A lower bound from overlapping impurity models for a 10-site piece of the square lattice in the Hubbard model

The sites, with one orbital each, lie on a square grid:

 1   2   3
 4   5   6   7
     8   9  10

The 13 nearest-neighbour bonds are 1–2–3, 4–5–6–7, 8–9–10, 1–4, 2–5, 3–6, 5–8, 6–9 and 7–10. The Hamiltonian is H = −t Σ hᵢⱼ + U Σ nᵢ↑nᵢ↓, where hᵢⱼ = Σσ (c†ᵢσ cⱼσ + h.c.) hops along a bond. Here t = 1 and U = 2, so energies are in units of t.

We bound E₀, the lowest energy of this finite lattice model with six electrons, by writing H as small impurity models plus free electrons.

Bounds are rounded outwards (lower ones down, upper ones up). Gaps and their percentages come from the printed numbers.

The one-electron levels are ±2.833, ±1.833, ±1, ±0.740 and ±0.260, so six free electrons close a shell below a gap of 0.260. The best determinant found, with Sᶻ = 1, gives −9.559 and a Lanczos vector of spin 0 over 14,400 determinants gives E₀ ≤ −9.892. The difference, 0.333, serves as the correlation energy.

Let P be the spin-summed density matrix of free electrons at a temperature τ. For τ = 0.1, the best of seven tried for single sites, the chemical potential is −0.87 and the occupations, each rounded from its full value, are over 1.99 (×2), 1.57, 0.43 and under 0.01 (×6). In P, site i is tied to just one other orbital, its bath fᵢ ∝ Σ Pᵢⱼcⱼ over j ≠ i. Since 2n↑n↓ = (n − 1)² + (n − 1), we take from H, for each site, the two-orbital piece (nᵢ − 1)² − vΣσ(c†ᵢσfᵢσ + h.c.) + a(nᵢ − 1) + b(Σσ f†ᵢσfᵢσ − 1), with fᵢ normalized. What remains has no interaction, and the lowest energies of all the parts add up to a lower bound, although the fᵢ overlap. A piece's lowest energy is taken over all electron numbers. Below, fᵢ is row i of 100P, rounded and without its smallest entries, for the first of the equivalent sites; v, a and b are tuned; and the slack is the piece's mean in the symmetry-averaged trial state less its bound.

sites | fᵢ ∝ | v | a | b | energy ≥ | slack
1, 10 | 45c₂ + 45c₄ + 33c₅ − 19c₉ − 15c₁₀ + 12c₃ − 11c₇ − 4c₆ − 2c₈ | 0.21 | 0.74 | −0.26 | −0.3167 | 0.066
2, 9 | 49c₃ + 45c₁ + 38c₅ + 31c₄ + 24c₆ − 20c₉ − 19c₁₀ − 10c₈ | 0.28 | 1.06 | 0.15 | −0.3929 | 0.061
3, 8 | 49c₂ + 47c₆ − 27c₈ + 24c₇ + 12c₁ + 10c₅ − 10c₉ − 8c₄ − 2c₁₀ | 0.18 | 1.02 | 0.09 | −0.2394 | 0.073
4, 7 | 46c₅ + 45c₁ + 31c₂ + 24c₈ − 18c₇ − 11c₁₀ − 8c₃ − 8c₆ | 0.12 | 1 | 0.06 | −0.1537 | 0.057
5, 6 | 47c₈ + 46c₄ + 38c₂ + 33c₁ + 24c₉ + 23c₆ + 10c₃ − 8c₇ − 4c₁₀ | 0.37 | 1.13 | 0.21 | −0.5474 | 0.047

The 10 pieces add up to at least −3.3002. H's one-body matrix less theirs has eigenvalues e = −3.277, −1.919, −1.708, −1.704 (twice), −1.154, −0.438, −0.422, 0.601 and 1.325, and the remainder is Σ e(n − 1) over those orbitals, plus (U/2)(6 − 10) = −4. With 6 electrons Σ e(n − 1) is at least −3.409, so E₀ ≥ −4 − 3.409 − 3.3002 = −10.7092. The 10 pieces' slacks add up to 0.608, which is 74% of the 0.8172 between this and the upper bound. The pieces take so much hopping that the gap at the Fermi level shrinks from 0.260 to almost nothing in the remainder.

With P unrounded, τ sets how far the baths reach. A piece can also be a bond with its baths (orthogonalized to it and each other), any one-body terms and tuned shares of U. Each bound is found and verified in about 0.1 s for sites and 0.7 s for bonds, and gaps are shares of the correlation energy.

τ | neighbours' share of Σ Pᵢⱼ², i ≠ j | E₀ ≥ from 10 sites | gap | E₀ ≥ from 13 bonds | gap
0.1 | 71% | −10.697 | 242% | −10.348 | 137%
0.2 | 75% | −10.705 | 244% | −10.363 | 141%
0.3 | 78% | −10.717 | 248% | −10.355 | 139%
0.5 | 84% | −10.787 | 269% | −10.358 | 140%
0.7 | 88% | −10.842 | 285% | −10.376 | 145%
1 | 92% | −10.886 | 298% | −10.401 | 153%
2 | 97% | −10.905 | 304% | −10.465 | 172%

At τ = 0.1, the 24 connected triples with their baths (up to six orbitals, 57 s) give E₀ ≥ −10.027, a gap of 41%. Without baths, the bounds and gaps are −11.333 (433%) for sites, −11.156 (380%) for bonds, −10.843 (286%) for triples and −10.574 (205%) for connected sets of four. At best, −10.027 ≤ E₀ ≤ −9.892. At other U, the best of those temperatures give:

U | best determinant | E₀ ≤ | τ | E₀ ≥ from sites | gap | τ | E₀ ≥ from bonds | gap
0.5 | −10.8628 | −10.8922 | 0.1 | −11.0335 | 481% | 0.1 | −10.9620 | 237%
1 | −10.396 | −10.510 | 0.1 | −10.867 | 313% | 0.1 | −10.695 | 162%
4 | −8.193 | −9.078 | 0.5 | −10.458 | 156% | 0.7 | −9.832 | 85%
8 | −6.625 | −8.287 | 2 | −10.116 | 110% | 1 | −9.308 | 61%